Ground-state phase diagram of the Ising model on the square bilayer

The infinite square bilayer consists of the integer points (x, y, z) with z = 0 or 1, with metric R² = x² + y² + z². Each site has a spin σ = ±1, and H = Σ J σᵢσⱼ + Σ Y σᵢσⱼσₖσₗ, counting each pair once, with couplings labelled by symmetry class. Y acts on every image of the square (0,0,0), (1,0,0), (0,1,0), (1,1,0) (1 per site).

class | R² | example | pairs per site
1 | 1 | (0,0,0) to (1,0,0), Δz = 0 | 2
1′ | 1 | (0,0,0) to (0,0,1), Δz = ±1 | 1/2
2 | 2 | (0,0,0) to (1,0,1), Δz = ±1 | 2

Bound the ground-state energy per site, E₀, for all real J₁, J₁′, J₂ and Y.

With spatial averages C = ⟨σᵢσⱼ⟩ and U = ⟨σᵢσⱼσₖσₗ⟩, the energy per site is E = 2J₁C₁ + (1/2)J₁′C₁′ + 2J₂C₂ + YU. An inequality that holds in every state of a small cluster can be averaged over all the cluster's symmetry images. That makes it a linear constraint on these moments in any configuration, periodic or not. Below, a, b, c, … are the values on a cluster's sites, in order, and brackets give the classes of their pairs.

On the right triangle a (0,0,0), b (1,0,0), c (0,0,1) [ab in class 1; ac in 1′; bc in 2], ⟨(b+c−a)²⟩ = 3 − 2C₁ − 2C₁′ + 2C₂ ≥ 1, as the sum is odd, so L₁ = 1 − C₁ − C₁′ + C₂ ≥ 0.
On the sites of L₁, (a−b+c)² ≥ 1 gives L₂ = 1 − C₁ + C₁′ − C₂ ≥ 0.
On the sites of L₁, (a+b−c)² ≥ 1 gives L₃ = 1 + C₁ − C₁′ − C₂ ≥ 0.
On the sites of L₁, (a+b+c)² ≥ 1 gives L₄ = 1 + C₁ + C₁′ + C₂ ≥ 0.
On the square a (0,0,0), b (1,0,0), c (0,1,0), d (1,1,0), add these lines, whose means follow the arrows:
  −(ab + ac + bd + cd) → −4C₁
  2abcd → 2U
Over 2⁴ states the least sum is −2, so L₅ = 1 − 2C₁ + U ≥ 0.
On the sites of L₅, add:
  ab + ac + bd + cd → 4C₁
  2abcd → 2U
Over 2⁴ states the least sum is −2, so L₆ = 1 + 2C₁ + U ≥ 0.
On a (0,0,0), b (1,0,0), c (0,1,0), d (1,1,0), e (0,0,1), f (1,0,1), add:
  −(ab + ef) → −2C₁
  −(ae + bf) → −2C₁′
  af + be + ce + df → 4C₂
  abcd → U
Over 2⁶ states the least sum is −3, so L₇ = 3 − 2C₁ − 2C₁′ + 4C₂ + U ≥ 0.
On the sites of L₇, add:
  −(ab + ef) → −2C₁
  ae + bf → 2C₁′
  −(af + be + ce + df) → −4C₂
  abcd → U
Over 2⁶ states the least sum is −3, so L₈ = 3 − 2C₁ + 2C₁′ − 4C₂ + U ≥ 0.
On the sites of L₇, add:
  ab + ef → 2C₁
  −(ae + bf) → −2C₁′
  −(af + be + ce + df) → −4C₂
  abcd → U
Over 2⁶ states the least sum is −3, so L₉ = 3 + 2C₁ − 2C₁′ − 4C₂ + U ≥ 0.
On the sites of L₇, add:
  ab + ef → 2C₁
  ae + bf → 2C₁′
  af + be + ce + df → 4C₂
  abcd → U
Over 2⁶ states the least sum is −3, so L₁₀ = 3 + 2C₁ + 2C₁′ + 4C₂ + U ≥ 0.

These, with the obvious 1 − U ≥ 0, enclose a polytope with 8 vertices. As E is linear, its least value at a vertex bounds E₀ from below.

vertex | k with Lₖ = 0 | C₁ | C₁′ | C₂ | U | E
I | 1, 2, 3, 5, 8, 9 | 1 | 1 | 1 | 1 | (4J₁ + J₁′ + 4J₂ + 2Y)/2
II | 1, 2, 4, 5, 7, 10 | 1 | −1 | −1 | 1 | (4J₁ − J₁′ − 4J₂ + 2Y)/2
III | 1, 3, 4, 6, 7, 10 | −1 | 1 | −1 | 1 | (J₁′ + 2Y − 4J₁ − 4J₂)/2
IV | 2, 3, 4, 6, 8, 9 | −1 | −1 | 1 | 1 | (4J₂ + 2Y − 4J₁ − J₁′)/2
V | 1, 3, 5, 6, 7, 9 | 0 | 1 | 0 | −1 | (J₁′ − 2Y)/2
VI | 5, 6, 8, 9 | 0 | 0 | 1/2 | −1 | J₂ − Y
VII | 5, 6, 7, 10 | 0 | 0 | −1/2 | −1 | −J₂ − Y
VIII | 2, 4, 5, 6, 8, 10 | 0 | −1 | 0 | −1 | (−J₁′ − 2Y)/2

Periodic structures realize these:
I: σ = +1 everywhere.
II: σ = −1 only where z ≡ 0 mod 2 (2-site cell).
III: σ = −1 only where x + y ≡ 0 mod 2 (4-site cell).
IV: σ = −1 only where x + y + z ≡ 0 mod 2 (4-site cell).
V: σ = −1 only at (0,0,0), (0,0,1), with periods (2,0,0), (0,2,0) (8-site cell).
VI: σ = −1 only at (0,0,0), (1,0,1), with periods (2,0,0), (0,2,0) (8-site cell).
VII: σ = −1 only at (0,0,0), (0,1,0), (1,1,0), (0,0,1), with periods (2,0,0), (0,2,0) (8-site cell).
VIII: σ = −1 only at (0,0,0), (1,0,0), (0,1,0), (1,1,1), with periods (2,0,0), (0,2,0) (8-site cell).

As all 8 are realized, the bound is always exact. A realized vertex is a ground state wherever no adjacent vertex (in brackets) is lower, for example:
VI: 4J₁ + J₁′ + 2J₂ + 4Y ≥ 0 (I), 2J₂ + 4Y ≥ 4J₁ + J₁′ (IV), J₁′ ≥ 2J₂ (V), J₁′ + 2J₂ ≤ 0 (VIII).
VII: 4J₁ + 4Y ≥ J₁′ + 2J₂ (II), J₁′ + 4Y ≥ 4J₁ + 2J₂ (III), J₁′ + 2J₂ ≥ 0 (V), 2J₂ ≥ J₁′ (VIII).
VIII: 2J₁ + J₁′ + 2J₂ + 2Y ≥ 0 (I), J₁ + Y ≥ J₂ (II), J₁′ + 2Y ≥ 2J₁ + 2J₂ (III), J₂ + Y ≥ J₁ (IV), J₁′ + 2J₂ ≥ 0 (VI), J₁′ ≥ 2J₂ (VII).

The last table starts from the box in which each moment has its own range, and admits the Lₖ by cluster size. It counts the region's vertices and those that a structure realizes. The searches whose results were kept took 0.5 s.

inequalities | vertices | realized | relative volume
none | 16 | 4 | 5.33
up to 3 sites | 8 | 4 | 1.78
up to 4 sites | 8 | 6 | 1.11
up to 6 sites | 8 | 8 | 1.00